Moment hierarchy for the spin-1/2 XY model on the bilayer square lattice, J = (1, 0.8)

Spins 1/2 with Pauli matrices X, Y, Z sit on the infinite bilayer square lattice. Its 2D cell has two sites (A1, A2), and A1(1,0) is A1 shifted by (1,0) cells. Each cell's five bonds form two symmetry classes:
class 1, J₁ = 1: A1–A1(1,0), A1–A1(0,1), A2–A2(1,0), A2–A2(0,1) (in a layer, making separate nets)
class 2, J₂ = 0.8: A1–A2 (rungs, making dimers)
H = Σ J (XᵢXⱼ + YᵢYⱼ) counts each bond once. Bound the ground-state energy per site, e.

Bounds and proved ranges are rounded outwards (lower ends down, upper ends up). Gaps and percentages come from the printed numbers.

Let t₁, t₂ be the means of ⟨XX + YY⟩ over each class. Then e = 2t₁ + 0.4 t₂. Averaged over spin rotations about z, a bond has ⟨XX⟩ = ⟨YY⟩ = t/2. Squares give a first bound. Products are symmetrized, so that anticommuting strings cancel, and a string outside H is bounded by ±1.
Call A1 site 0 and A1(1,0), A1(−1,0), A1(0,1), A1(0,−1), A2 sites 1 to 5, with T₁ = X₀X₁+X₀X₂+X₀X₃+X₀X₄+Y₀Y₁+Y₀Y₂+Y₀Y₃+Y₀Y₄ and T₂ = X₀X₅+Y₀Y₅. For V = 7.4 + T₁ + 0.8 T₂,
  0 ≤ V² = 54.76 + 14.8 T₁ + 11.84 T₂ + T₁² + 1.6 T₁T₂ + 0.64 T₂².
On average T₁ = 4t₁, T₂ = t₂, T₁² ≤ 40, T₁T₂ ≤ 8 and T₂² ≤ 4, so 59.2 t₁ + 11.84 t₂ ≥ −110.12.
Multiplying by 0.03378 gives e ≥ −3.71986 + R, with the remainder R = 0.00023 t₁ + 0.00005 t₂ (rounded away from zero). Since t₁ ≥ −2 and t₂ ≥ −2, R ≥ −0.00056. So e ≥ −3.7205.

Any state bounds e from above. These repeat a unit along the given cell vectors, perhaps with commuting or disjoint gates on top, so that interval arithmetic can evaluate them on the infinite lattice.
optimized unit | repeated by | e ≤
four unentangled spins | (1,1) (1,−1) | −2.4 + 10⁻⁶
four spins with 10 commuting gates exp(−iθSᶻSᶻ), one a bond, in local axes | (1,1) (1,−1) | −2.5459
one 16-site cluster | (2,−2) (1,3) | −2.5096
one 16-site cluster joined by four 4-site gates | (2,2) (2,−2) | −2.5604

The matrix ⟨P†Q⟩ over any list of operators is positive semidefinite in every state. A ground state averaged over symmetries keeps its energy, so entries can be equated under translations and 16 point operations, and many vanish or coincide by spin symmetries and time reversal. Optimizing over the remaining entries, or moments, is a semidefinite program, whose dual certificate is verified in interval arithmetic. The list is centred on A1, with 1 included, and reach is the sum of an operator's sites' distances from the centre, in bonds. For example, with A1, A1(1,0), A2, A1(−1,0) as sites 0 to 3, the matrix's real part includes
P \ Q | X₀ | X₁ | X₂ | iZ₀Y₂ | iZ₀Y₃
X₀ | 1 | (1/2)t₁ | (1/2)t₂ | (1/2)t₂ | (1/2)t₁
X₁ | (1/2)t₁ | 1 | ⟨X₁X₂⟩ | 0 | 0
X₂ | (1/2)t₂ | ⟨X₁X₂⟩ | 1 | −⟨Z₀Z₂⟩ | 0
iZ₀Y₂ | (1/2)t₂ | 0 | −⟨Z₀Z₂⟩ | 1 | ⟨X₁X₂⟩
iZ₀Y₃ | (1/2)t₁ | 0 | 0 | ⟨X₁X₂⟩ | 1

rung | operators added (how many) | moments | e ≥ | relative gap to −2.5604 | uncertified t₁, t₂ | seconds
1 | X, Y, Z to reach 1 (18); H's own bond strings to reach 1 (10) | 10 | −3.3942 | 33% | −1.41, −1.41 | <0.1
2 | X, Y, Z to reach 4 (198); H's own bond strings to reach 3 (50) | 137 | −3.3942 | 33% | −1.41, −1.41 | 0.1
3 | other Pauli strings on bonds to reach 3 (175) | 312 | −2.6562 | 3.7% | −1.11, −1.07 | 0.3
4 | products of spins two steps apart to reach 2 (198) | 758 | −2.6212 | 2.4% | −1.10, −1.06 | 1
5 | three-spin products to reach 2 (270) | 1287 | −2.6170 | 2.2% | −1.10, −1.06 | 2
6 | X, Y, Z to reach 5 (306); H's own bond strings to reach 5 (130); other Pauli strings on bonds to reach 5 (455); three-spin products to reach 3 (810) | 3296 | −2.5989 | 1.5% | −1.09, −1.05 | 24
Three-spin products live on connected triples.

Starting from rung 5's −2.6170, each group of operators is either dropped or extended by one shell, and the extensions' gains were used to choose rung 6:
operators | e ≥ if dropped | next reach (how many) | moments | e ≥ if extended
X, Y, Z | −2.6548 | 5 (306) | 1867 | −2.6113
H's own bond strings | −2.6171 | 5 (130) | 1549 | −2.6165
other Pauli strings on bonds | −2.6325 | 5 (455) | 1966 | −2.6083
products of spins two steps apart | −2.6345 | 4 (828) | 3183 | −2.6066
three-spin products | −2.6212 | 3 (810) | 1680 | −2.6112
Dropping X, Y, Z costs most, 0.0378 or 67% of that rung's gap. Of the extensions that were run, that of products of spins two steps apart gains most, 0.0104 or 18% of that rung's gap. Adding other Pauli strings on bonds gained 0.738 at first, but only 0.0155 of that is lost by dropping them now.

Rung 6 raises the −3.7205 worked out above to −2.5989, with a separate certificate that isn't printed. So −2.5989 ≤ e ≤ −2.5604, which is 0.1604 to 0.1989 below the unentangled state's −2.4. Quantum Monte Carlo on 968 sites at temperature 1/10 gives an uncertified −2.5744 ± 0.0007, 64% of the way from the lower bound to the upper. Minimizing and maximizing a mean under rung 5 and e ≤ −2.5604 bounds it too.
symmetry-averaged mean | rung 6, uncertified | best trial state | proved range
t₁ | −1.089 | −1.072 | −1.120 to −1.028
t₂ | −1.051 | −1.040 | −1.260 to −0.805
XX on A1–A1(1,1) (2 steps) | 0.478 | not run | 0.411 to 0.526
XX on A1–A2(1,0) (2 steps) | 0.474 | not run | 0.375 to 0.524
XX on A1–A2(1,1) (3 steps) | −0.463 | not run | −0.531 to −0.352
XX on A1–A1(2,1) (3 steps) | −0.458 | not run | −0.520 to −0.363
XX on A1–A2(2,1) (4 steps) | 0.457 | not run | not run

At other values of J₂, rung 5 and a state with commuting gates, its repeating unit and angles chosen afresh for each row, give these bounds, beside the rung's uncertified means:
J₂ | e ≥ | e ≤ | relative gap | t₁ | t₂ | XX on A1–A1(1,1)
0.2 | −2.3214 | −2.2504 | 3.2% | −1.12 | −0.89 | 0.48
0.4 | −2.4147 | −2.3458 | 2.9% | −1.11 | −0.96 | 0.48
0.6 | −2.5135 | −2.4443 | 2.8% | −1.10 | −1.01 | 0.48
1 | −2.7246 | −2.6505 | 2.8% | −1.09 | −1.10 | 0.48
1.2 | −2.8361 | −2.7579 | 2.8% | −1.08 | −1.13 | 0.48
1.6 | −3.0695 | −2.9815 | 3.0% | −1.05 | −1.20 | 0.47